Ground-state bootstrap of an anharmonic well in a magnetic field

A spinless particle of unit mass and charge moves in ℝ³, with ħ = 1, in a uniform field B = 4 along z. H = ½(p − A)² + V, with A = ½B(−y, x, 0) and
  V = −(x² + y² + z²) + (x² + y² + z²)² + 2(x²y² + x²z² + y²z²).
Bound the ground energy E₀ on both sides.

Bounds, including those on V and trial energies, are rounded outwards (lower ones down, upper ones up). Widths, growth factors and percentages come from the printed numbers, and keep two significant digits.

Expanded,
  H = 0.5p_x² + 0.5p_y² + 0.5p_z² − 2xp_y + 2yp_x + x⁴ + 4x²y² + 4x²z² + y⁴ + 4y²z² + z⁴ + x² + y² − z².
Means are averaged over the symmetries z → −z; (x, y) → (−x, −y); y → −y with complex conjugation; (x, y) → (y, −x). The equations of motion are
  i[H, x] = p_x + 2y
  i[H, y] = p_y − 2x
  i[H, z] = p_z
  i[H, p_x] = 2p_y − 4x³ − 8xy² − 8xz² − 2x
  i[H, p_y] = −2p_x − 8x²y − 4y³ − 8yz² − 2y
  i[H, p_z] = −8x²z − 8y²z − 4z³ + 2z
and stationarity gives
  O = xp_x: ⟨p_x²⟩ + 2⟨xp_y⟩ + 2⟨yp_x⟩ − 4⟨x⁴⟩ − 8⟨x²y²⟩ − 8⟨x²z²⟩ − 2⟨x²⟩ = 0
  O = yp_y: ⟨p_y²⟩ − 2⟨xp_y⟩ − 2⟨yp_x⟩ − 8⟨x²y²⟩ − 4⟨y⁴⟩ − 8⟨y²z²⟩ − 2⟨y²⟩ = 0
  O = zp_z: ⟨p_z²⟩ − 8⟨x²z²⟩ − 8⟨y²z²⟩ − 4⟨z⁴⟩ + 2⟨z²⟩ = 0
No operator lowers the ground energy, so ⟨O†[H, O]⟩ ≥ 0:
  O = x − iy: −⟨xp_y⟩ + ⟨yp_x⟩ + 2⟨x²⟩ + 2⟨y²⟩ + 1 ≥ 0
  O = p_x + ip_y: −2⟨p_x²⟩ − 2⟨p_y²⟩ + 4⟨x³p_y⟩ − 8⟨x²yp_x⟩ + 8⟨xy²p_y⟩ + 8⟨xz²p_y⟩ − 4⟨y³p_x⟩ − 8⟨yz²p_x⟩ + 2⟨xp_y⟩ − 2⟨yp_x⟩ + 10⟨x²⟩ + 10⟨y²⟩ + 8⟨z²⟩ + 2 ≥ 0
  O = p_x − ip_y: 2⟨p_x²⟩ + 2⟨p_y²⟩ − 4⟨x³p_y⟩ + 8⟨x²yp_x⟩ − 8⟨xy²p_y⟩ − 8⟨xz²p_y⟩ + 4⟨y³p_x⟩ + 8⟨yz²p_x⟩ − 2⟨xp_y⟩ + 2⟨yp_x⟩ + 10⟨x²⟩ + 10⟨y²⟩ + 8⟨z²⟩ + 2 ≥ 0
  O = p_x − ix: −⟨p_x²⟩ + 2⟨xp_y⟩ − 2⟨yp_x⟩ − 4⟨x⁴⟩ − 8⟨x²y²⟩ − 8⟨x²z²⟩ + 4⟨x²⟩ + 4⟨y²⟩ + 4⟨z²⟩ + 1.5 ≥ 0
  O = p_z − iz: −⟨p_z²⟩ − 8⟨x²z²⟩ − 8⟨y²z²⟩ − 4⟨z⁴⟩ + 4⟨x²⟩ + 4⟨y²⟩ + 8⟨z²⟩ − 0.5 ≥ 0
Products of x and p are Weyl-ordered.

The lowest Landau level and V ≥ −0.251, which a sum of squares proves, give E₀ ≥ 1.749. With mixed moments, H equals 2.14 + 2.024x²y² + 2.02x²z² + 2.02y²z² + Σ v†Gv, where the positive pivots of G's Gaussian elimination show that it is a sum of squares:
  v = (z², y², x², 1), G = [1, 0.99, 0.99, −0.8525; 0.99, 1, 0.988, −0.85; 0.99, 0.988, 1, −0.85; −0.8525, −0.85, −0.85, 0.771], pivots ≈ 1.0, 0.020, 0.017, 0.042
    v†Gv = x⁴ + 1.976x²y² + 1.98x²z² + y⁴ + 1.98y²z² + z⁴ − 1.7x² − 1.7y² − 1.705z² + 0.771
  v = (p_y, ip_x, iy, x), G = [0.5, −0.43, −1.16, −1; −0.43, 0.5, 1, 1.16; −1.16, 1, 2.7, 2.32; −1, 1.16, 2.32, 2.7], pivots ≈ 0.50, 0.13, 0.0088, 0.0053
    v†Gv = 0.5p_x² + 0.5p_y² − 2xp_y + 2yp_x + 2.7x² + 2.7y² − 2.32
  v = (ip_z, z), G = [0.5, 0.591; 0.591, 0.705], pivots ≈ 0.50, 0.0064
    v†Gv = 0.5p_z² + 0.705z² − 0.591
So E₀ ≥ 2.14.

By themselves, squares O†O with O above weight 2 add nothing, since their leading terms can't cancel. They count in the rows that impose both ⟨O†O⟩ ≥ 0 and ⟨O†[H, O]⟩ ≥ 0. The weights are 1 for x, y and z and 2 for each momentum. The table has the least and greatest ⟨H⟩ that the constraints allow, for all O up to a weight, from exactly checked semidefinite duals. The width between them is relative to E₀ − min V ≈ 3.08.

constraints | free moments | lower | upper | width | seconds
squares only | 9 | 2.19 | none | — | 0.04
both, weight 2 | 9 | 2.19 | 3.66 | 0.48 | 0.08
both, weight 3 | 22 | 2.8253 | 2.910 | 0.028 | 0.2
both, weight 4 | 44 | 2.831665 | 2.8328 | 3.7×10⁻⁴ | 0.9
both, weight 5 | 83 | 2.83172499 | 2.8317286 | 1.2×10⁻⁶ | 6

A trial state with 24 oscillator states a mode gives E₀ ≤ 2.83172549. With constraints left out at weight 4, each bound's distance from the opposite end of the best interval, [2.83172499, 2.83172549], grows by the factor in brackets:

restriction | lower | upper
momenta appear in no product | 2.783 (×810) | 3.58 (×700)
no product of two momenta | 2.83124 (×8.0) | 2.8333 (×1.5)
no O above weight 2 mixes variables | 2.52 (×5200) | 3.35 (×480)
⟨O†[H, O]⟩ ≥ 0 only to weight 3, stationarity kept | 2.8253 (×110) | 2.910 (×73)
⟨O†O⟩ only to weight 3 | 2.8282 (×58) | 2.859 (×25)

With ⟨H⟩ at most the trial state's energy, the constraints bound other means, beside uncertified values.

mean of | certified at weight 4 | an optimum with squares only
L = xp_y − yp_x | [0.00128, 0.00155] | 0 within 10⁻⁴
x² + y² | [0.36919, 0.36939] | 0.43
(x² + y²)² | [0.26237, 0.26265] | 0.37

The trial states (x + iy)ᵐ exp(−(x² + y²)/4v − z²/0.92) have energies
  m = 0: 0.25/v + 108601/230000 + 3.84v + 10v² ≤ 2.877 at v = 0.18
  m = 1: 0.5/v − 351399/230000 + 7.68v + 30v² ≤ 3.586 at v = 0.17
At B = 0, weight 4 and a trial state put the ground energy in [1.985664, 1.985751], so the diamagnetic shift is in [0.8459739, 0.8460615]. Keeping the zero-field state adds B²⟨x² + y²⟩/8 ≈ 0.986, which is 17% above the shift's upper bound. In other fields, at weight 4:

B | E₀ | ⟨xp_y − yp_x⟩
2 | [2.2213, 2.2234] | [0.0005, 0.0018]
6 | [3.64528, 3.64600] | [0.0012, 0.0023]
8 | [4.55055, 4.55123] | [0.0012, 0.0021]